Ground-state phase diagram of the Ising model on the Cairo pentagonal lattice

The infinite Cairo pentagonal lattice has sites (0,0), (4,4) of type A and (1,−3), (−3,−1), (3,1), (−1,3) of type B, repeated with periods (8,0) and (0,8), with metric R² = x² + y². Each site has a spin σ = ±1, and H = Σ J σᵢσⱼ + Σ Y σᵢσⱼσₖσₗ, counting each pair once, with couplings labelled by symmetry class. Y acts on every image of the 4-site cluster (0,0), (3,1), (−1,3), (1,5) (4/3 per site).

class | R² | example | pairs per site
1 | 8 | (5,−1) to (3,1), B–B | 1/3
2 | 10 | (0,0) to (3,1), A–B | 4/3
4 | 26 | (0,0) to (1,5), A–B | 4/3

Bound the ground-state energy per site, E₀, for all real J₁, J₂, J₄ and Y.

With spatial averages C = ⟨σᵢσⱼ⟩ and U = ⟨σᵢσⱼσₖσₗ⟩, the energy per site is E = (1/3)J₁C₁ + (4/3)J₂C₂ + (4/3)J₄C₄ + (4/3)YU. An inequality that holds in every state of a small cluster can be averaged over all the cluster's symmetry images. That makes it a linear constraint on these moments in any configuration, periodic or not. Below, a, b, c, … are the values on a cluster's sites, in order, and brackets give the classes of their pairs.

On the triangle a (5,−1), b (0,0), c (3,1) [ac in class 1; bc in 2; ab in 4], ⟨(a−b+c)²⟩ = 3 + 2C₁ − 2C₂ − 2C₄ ≥ 1, as the sum is odd, so L₁ = 1 + C₁ − C₂ − C₄ ≥ 0.
On the sites of L₁, (a+b+c)² ≥ 1 gives L₂ = 1 + C₁ + C₂ + C₄ ≥ 0.
On the 4-site cluster a (0,0), b (3,1), c (−1,3), d (1,5) [cd in 1; ab, ac in 2; bc, bd in a further class 3, with R² = 20; ad in 4; abcd in U], ⟨(1−a)(1+b)(1−c)(1+d) + (1+a)(1−b)(1+c)(1−d)⟩ = 2 − 2C₁ − 2C₄ + 2U, so L₃ = 1 − C₁ − C₄ + U ≥ 0.
On the sites of L₃, ⟨(1−a)(1−b)(1+c)(1−d) + (1+a)(1+b)(1−c)(1+d)⟩ = 2 − 2C₁ + 2C₄ − 2U, so L₄ = 1 − C₁ + C₄ − U ≥ 0.
On a (0,0), b (3,1), c (−1,3), d (1,5), add these lines, whose means follow the arrows:
  cd → C₁
  −ab → −C₂
  −abcd → −U
Over 2⁴ states the least sum is −1, so L₅ = 1 + C₁ − C₂ − U ≥ 0.
On the sites of L₅, add:
  cd → C₁
  ab → C₂
  abcd → U
Over 2⁴ states the least sum is −1, so L₆ = 1 + C₁ + C₂ + U ≥ 0.
On the sites of L₃, ⟨(1−a)(1+b)(1+c)(1−d) + (1+a)(1−b)(1−c)(1+d)⟩ = 2 − 2C₁ − 4C₂ + 2C₄ + 2U, so L₇ = 1 − C₁ − 2C₂ + C₄ + U ≥ 0.
On the sites of L₃, ⟨(1−a)(1−b)(1−c)(1+d) + (1+a)(1+b)(1+c)(1−d)⟩ = 2 − 2C₁ + 4C₂ − 2C₄ − 2U, so L₈ = 1 − C₁ + 2C₂ − C₄ − U ≥ 0.
On a (0,0), b (−1,3), c (4,4), d (5,−1) [ab in 2; bc, cd, da in 4], one of a = b, b ≠ c, c ≠ d, d ≠ a must fail. Their failure rates obey (1 − C₂)/2 + 3(1 + C₄)/2 ≥ 1, or L₉ = 2 − C₂ + 3C₄ ≥ 0.
On a (0,0), b (5,−1), c (4,4), d (−1,3) [da in 2; ab, bc, cd in 4], one of a = b, b = c, c = d, d ≠ a must fail. Their failure rates obey 3(1 − C₄)/2 + (1 + C₂)/2 ≥ 1, or L₁₀ = 2 + C₂ − 3C₄ ≥ 0.

These enclose a polytope with 10 vertices. As E is linear, its least value at a vertex bounds E₀ from below.

vertex | k with Lₖ = 0 | C₁ | C₂ | C₄ | U | E
I | 1, 3, 4, 5, 7, 8, 10 | 1 | 1 | 1 | 1 | (J₁ + 4J₂ + 4J₄ + 4Y)/3
II | 2, 3, 4, 6, 7, 8, 9 | 1 | −1 | −1 | −1 | (J₁ − 4J₂ − 4J₄ − 4Y)/3
III | 4, 5, 7, 9 | 0 | 1/2 | −1/2 | 1/2 | (2J₂ − 2J₄ + 2Y)/3
IV | 3, 6, 8, 10 | 0 | −1/2 | 1/2 | −1/2 | (2J₄ − 2J₂ − 2Y)/3
V | 1, 2, 5, 6, 7, 9 | −1 | 1/2 | −1/2 | −1/2 | (2J₂ − J₁ − 2J₄ − 2Y)/3
VI | 1, 2, 5, 6, 8, 10 | −1 | −1/2 | 1/2 | 1/2 | (2J₄ + 2Y − J₁ − 2J₂)/3
VII | 1, 3, 6, 7 | −1/3 | 1/3 | 1/3 | −1 | (4J₂ + 4J₄ − J₁ − 12Y)/9
VIII | 1, 3, 6, 10 | −1/3 | 0 | 2/3 | −2/3 | (8J₄ − J₁ − 8Y)/9
IX | 2, 4, 5, 9 | −1/3 | 0 | −2/3 | 2/3 | (8Y − J₁ − 8J₄)/9
X | 2, 4, 5, 8 | −1/3 | −1/3 | −1/3 | 1 | (12Y − J₁ − 4J₂ − 4J₄)/9

Periodic structures realize these:
I: σ = +1 everywhere.
II: σ = +1 on type A and σ = −1 on type B.
III: σ = −1 only where x + y ≡ 0, 2, 4, 14 mod 16 (12-site cell).
IV: σ = −1 only where x + y ≡ 0, 6, 10 mod 16 (12-site cell).
V: σ = −1 only at (1,−3), (0,0), (−5,1), (3,1), (−1,3), (−4,4), with periods (8,8), (8,−8) (12-site cell).
VI: σ = −1 only where x − 3y ≡ 0, 2, 14 mod 16 (12-site cell).
VII: σ = −1 only where y ≡ 1 mod 6 (18-site cell).
VIII: σ = −1 only where y ≡ 0, 1, 4, 5, 9, 15, 19, 20, 23 mod 24 (18-site cell).
IX: σ = −1 only where y ≡ 0, 1, 4, 7, 8, 11, 15, 17, 21 mod 24 (18-site cell).
X: σ = −1 only where y ≡ 1, 3 mod 6 (18-site cell).

As all 10 are realized, the bound is always exact. A realized vertex is a ground state wherever no adjacent vertex (in brackets) is lower, for example:
VIII: J₁ + 3J₂ + J₄ + 5Y ≥ 0 (I), J₁ + 2Y ≥ 6J₂ + 2J₄ (IV), 7Y ≥ J₁ + 3J₂ + J₄ (VI), J₂ ≥ J₄ + Y (VII).
IX: J₁ ≥ 3J₂ + J₄ + 5Y (II), J₁ + 6J₂ + 2J₄ ≥ 2Y (III), 3J₂ + J₄ ≥ J₁ + 7Y (V), J₄ + Y ≥ J₂ (X).
X: J₁ + 4J₂ + 4J₄ ≥ 0 (I), J₁ ≥ 2J₂ + 2J₄ + 6Y (II), 5J₄ ≥ J₁ + J₂ + 3Y (VI), J₂ ≥ J₄ + Y (IX).

The last table starts from the box in which each moment has its own range, and admits the Lₖ by cluster size. It counts the region's vertices and those that a structure realizes. The searches whose results were kept took 0.4 s.

inequalities | vertices | realized | relative volume
none | 16 | 2 | 11.4
up to 3 sites | 12 | 2 | 7.58
up to 4 sites | 10 | 10 | 1.00